BC¹⁰⁺ at a bond length of 0.3: from a local energy fitted at a few configurations to a proof

An electron moves around two fixed nuclei on the z axis: A, of charge 6, at z = −0.15, and B, of charge 5, at z = 0.15. Its distances are a from A and b from B. E is the ground-state energy. In atomic units, without the constant Coulomb energy between A and B,
  H = −∇²/2 + V, with V = −6/a − 5/b.
A large variational calculation gives E ≈ −36.5687 (computed), and the continuum starts at 0. The task is to prove a lower bound without a basis set.

Use the prolate spheroidal coordinates λ = 10(a + b)/3 and μ = 10(a − b)/3, and let p = λ² − μ², so that λ ≥ 1, −1 ≤ μ ≤ 1 and V = 20μ/(3p) − 220λ/(3p). The lowest state is unique and has no nodes, so it is a function of λ and μ. With Δ = ∇²,
  |∇λ|² = 400(λ² − 1)/(9p), |∇μ|² = 400(1 − μ²)/(9p), ∇λ·∇μ = 0, Δλ = 800λ/(9p), Δμ = −800μ/(9p).

The local energy of φ = exp(−S) is
  W = Hφ/φ = V + ΔS/2 − |∇S|²/2.
For any state ψ of this form, integration by parts gives ⟨ψ|H − W|ψ⟩ = ∫|∇ψ − ψ∇φ/φ|²/2 ≥ 0, so E ≥ inf W (Barta's inequality). Here S must be finite inside the region. It may have cusps, but no kink across a surface, which would add a delta function to W. It is easy to choose the coefficients that maximize the lowest W on a sample of configurations, but that proves nothing, since the optimum tends to push W down wherever it is not sampled. So minimize W numerically to find a counterexample, a simple configuration where W is lower, add it to the sample, and optimize again. The coefficients are rounded one at a time, optimizing the rest again. Rounding can lower W a little. The final bound is a round number just below inf W, and its gap to E comes from the printed numbers. Where W can diverge, the constraint is that its leading coefficient is not negative. Limits are for ε → 0⁺.

Take S = αλ + βμ + γ ln(4 − μ) + δ ln(2 − μ) + ηλ/(2 + λ), for which
  W = 20(20α − 33)λ/(9p) + 20(3 − 20β)μ/(9p) + 400ηλ/(9p(2 + λ)) − 400η(λ² − 1)/(9p(2 + λ)²) − 400ηλ²/(9p(2 + λ)²) + 400ηλ(λ² − 1)/(9p(2 + λ)³) + 400δμ/(9p(2 − μ)) − 200δ(1 − μ²)/(9p(2 − μ)²) + 400γμ/(9p(4 − μ)) − 200γ(1 − μ²)/(9p(4 − μ)²) − 200(α + η/(2 + λ) − ηλ/(2 + λ)²)²(λ² − 1)/(9p) − 200(1 − μ²)(β − δ/(2 − μ) − γ/(4 − μ))²/(9p).
The last three terms of S were picked by scanning about 35 simple ones, with constants sized from the variational wave function. That scan already optimized S over all configurations, and proved E ≥ −36.77 with
  S = 1.253λ + 3.002μ + 13.4 ln(4 − μ) − 1.1 ln(2 − μ) − 0.515λ/(2 + λ).
Here the coefficients are found again from a sample, and the known optimum's gap to E sets how finely to round, and when to stop.

Begin with a sample of typical configurations, drawn at random from the variational wave function and moved to the nearest points of a coarse grid:
  λ = 1.5, μ = 0.5 (0.15 from B): W ≈ −53.3333 + 33.3333α − 11.1111β + 2.49433γ + 3.7037δ + 4.14642η − (3.72678α + 0.608454η)² − (2.88675β − 0.824786γ − 1.9245δ)²
  λ = 1.5, μ = 0 (in the midplane): W ≈ −48.8889 + 29.6296α − 0.617284γ − 2.46914δ + 3.68571η − (3.51364α + 0.573656η)² − (3.1427β − 0.785674γ − 1.57135δ)²
  λ = 2, μ = 1 (on the axis, 0.15 from B): W = −200α²/9 − 50αη/9 − 25η²/72 + 800α/27 − 400β/27 + 400γ/81 + 400δ/27 + 125η/54 − 140/3
  λ = 1.2, μ = −1 (on the axis, 0.030 from A): W ≈ −215.1515 + 121.2121α + 101.0101β − 20.20202γ − 33.67003δ + 20.96157η − (4.714045α + 0.920712η)²
  λ = 1.5, μ = −0.5 (0.15 from A): W ≈ −56.6667 + 33.3333α + 11.1111β − 2.88066γ − 5.77778δ + 4.14642η − (3.72678α + 0.608454η)² − (2.88675β − 0.6415γ − 1.1547δ)²
  λ = 2, μ = 0 (in the midplane): W ≈ −36.6667 + 22.2222α − 0.347222γ − 1.38889δ + 1.73611η − (4.08248α + 0.51031η)² − (2.35702β − 0.589256γ − 1.17851δ)²
  λ = 1.5, μ = −1 (on the axis, 0.075 from A): W ≈ −93.333 + 53.333α + 35.556β − 7.1111γ − 11.852δ + 6.6343η − (4.714α + 0.76964η)²
  λ = 1.2, μ = 0 (in the midplane): W ≈ −61.111 + 37.037α − 0.96451γ − 3.858δ + 6.4049η − (2.6058α + 0.50894η)² − (3.9284β − 0.98209γ − 1.9642δ)²
The last two were added one at a time, because the fits to smaller samples overshot the computed E by too much.

Round 1. The best coefficients for the sample are about η = −8.9, δ = 1.2, γ = 1.65, β = 1.39 and α = 2.6195, and the lowest W in it is then −34.789. That is above the computed E, so W must be lower somewhere else.
A counterexample is λ = 1, μ = ε − 1 (at A), where
  εW → 200α/9 + 200β/9 − 40γ/9 − 200δ/27 + 400η/81 − 40.
With these coefficients that is −11, so W → −∞. Add it to the sample.

Round 2. The best coefficients for the sample are about η = −1.5, δ = −0.63, γ = 11.25, β = 2.759 and α = 1.4146, and the lowest W in it is then −36.344. That is above the computed E, so W must be lower somewhere else.
A counterexample is λ = 1, μ = 1 − ε (at B), where
  εW → 200α/9 − 200β/9 + 200γ/27 + 200δ/9 + 400η/81 − 100/3.
With these coefficients that is −1.3, so W → −∞. Add it to the sample.

Round 3. The best coefficients for the sample are about η = −0.89, δ = −0.96, γ = 12.87, β = 2.942 and α = 1.31, and the lowest W in it is then −36.418. That is above the computed E, so W must be lower somewhere else.
A counterexample is λ = 1, μ = −0.97 (between A and B, 0.0045 from A), where
  W ≈ −1350.254 + 752.0211α + 729.4604β − 147.6724γ − 248.1288δ + 167.1158η − (4.714045β − 0.9485γ − 1.587221δ)².
With these coefficients that is −40.25. Add it to the sample.

Round 4. The best coefficients for the sample are about η = −0.83, δ = −1.01, γ = 13.11, β = 2.975 and α = 1.3004, and the lowest W in it is then −36.454. That is above the computed E, so W must be lower somewhere else.
A counterexample is λ = 1, μ = −0.9 (between A and B, 0.015 from A), where
  W ≈ −417.544 + 233.918α + 210.526β − 43.8901γ − 75.2376δ + 51.9818η − (4.71405β − 0.96205γ − 1.62553δ)².
With these coefficients that is −38.92. Add it to the sample.

Round 5. The best coefficients for the sample are about η = −0.7, δ = −1.127, γ = 13.67, β = 3.053 and α = 1.2795, and the lowest W in it is then −36.531. That is above the computed E, so W must be lower somewhere else.
A counterexample is λ = 1, μ = −0.7 (between A and B, 0.045 from A), where
  W ≈ −152.941 + 87.146α + 61.0022β − 13.9852γ − 25.6417δ + 19.3658η − (4.71405β − 1.00299γ − 1.74594δ)².
With these coefficients that is −38.05. Add it to the sample.

Round 6. The best coefficients for the sample are about η = −0.6, δ = −0.91, γ = 12.4, β = 2.841 and α = 1.2759, and the lowest W in it is then −36.646.
A counterexample is λ = 3, μ = −1 (on the axis, 0.30 from A), where
  W = −200α²/9 − 32αη/9 − 32η²/225 + 50α/3 + 50β/9 − 10γ/9 − 50δ/27 + 28η/45 − 85/3.
With these coefficients that is −37.256. Add it to the sample.

Round 7. The best coefficients for the sample are about η = −0.48, δ = −1.03, γ = 12.95, β = 2.915 and α = 1.25, and the lowest W in it is then −36.707.
A counterexample is λ = 2, μ = −0.8 (0.18 from A), where
  W ≈ −45.238 + 26.455α + 10.582β − 2.3079γ − 4.083δ + 2.0668η − (4.4544α + 0.55679η)² − (1.543β − 0.32147γ − 0.55108δ)².
With these coefficients that is −36.909. Add it to the sample.

Round 8. The best coefficients for the sample are about η = −0.56, δ = −1.16, γ = 13.8, β = 3.0723 and α = 1.2625, and the lowest W in it is then −36.711.
A counterexample is λ = 3, μ = 1 (on the axis, 0.30 from B), where
  W = −200α²/9 − 32αη/9 − 32η²/225 + 50α/3 − 50β/9 + 50γ/27 + 50δ/9 + 28η/45 − 80/3.
With these coefficients that is −36.882. Add it to the sample.

Round 9. The best coefficients for the sample are about η = −0.516, δ = −1.13, γ = 13.57, β = 3.0276 and α = 1.2537, and the lowest W in it is then −36.734.
A counterexample is λ = 2, μ = −0.6 (0.21 from A), where
  W ≈ −41.3919 + 24.42α + 7.32601β − 1.77726γ − 3.39568δ + 1.90781η − (4.2796α + 0.534951η)² − (1.97666β − 0.42971γ − 0.760256δ)².
With these coefficients that is −36.787. Add it to the sample.

Round 10. The best coefficients for the sample are about η = −0.52, δ = −1.1, γ = 13.38, β = 2.9977 and α = 1.2535, and the lowest W in it is then −36.752.
A counterexample is λ = 1, μ = 0.54 (between A and B, 0.069 from B), where
  W ≈ −98.438 + 62.739α − 33.879β + 7.9354γ + 12.78δ + 13.942η − (4.714β − 1.3624γ − 3.2288δ)².
With these coefficients that is −36.784. Add it to the sample.

Round 11. The best coefficients for the sample are about η = −0.51, δ = −1.1, γ = 13.37, β = 2.9944 and α = 1.2516, and the lowest W in it is then −36.754.
A counterexample is λ = 1.13, μ = −0.67 (0.069 from A), where
  W ≈ −105.475 + 60.6549α + 35.9635β − 8.37916γ − 15.5442δ + 11.4131η − (2.72609α + 0.556521η)² − (3.84586β − 0.823525γ − 1.4404δ)².
With these coefficients that is −36.775. Add it to the sample.

Round 12. The best coefficients for the sample are about η = −0.515, δ = −1.05, γ = 13.08, β = 2.947 and α = 1.2531, and the lowest W in it is then −36.755.
A counterexample is λ = 2, μ = 0.6 (0.21 from B), where
  W ≈ −39.194 + 24.42α − 7.326β + 1.8167γ + 3.2394δ + 1.9078η − (4.2796α + 0.53495η)² − (1.9767β − 0.58137γ − 1.4119δ)².
With these coefficients that is −36.773. Add it to the sample.

Round 13. The best coefficients for the sample are about η = −0.52, δ = −1.1, γ = 13.38, β = 2.997 and α = 1.2537, and the lowest W in it is then −36.760.
No configuration is much lower now. With S = 1.2537λ + 2.997μ + 13.38 ln(4 − μ) − 1.1 ln(2 − μ) − 0.52λ/(2 + λ), the inequality W ≥ −36.78, with its denominators cleared, was verified rigorously for all configurations by Bernstein subdivision. That proves E ≥ −36.78, which leaves a gap of 0.21 to the computed E. This bound is worse than the −36.77 that the scan had already proved. Without rounding, the lowest W in the sample could reach −36.755 (computed). So no coefficients can give more than about that, and the rest of the gap needs more terms.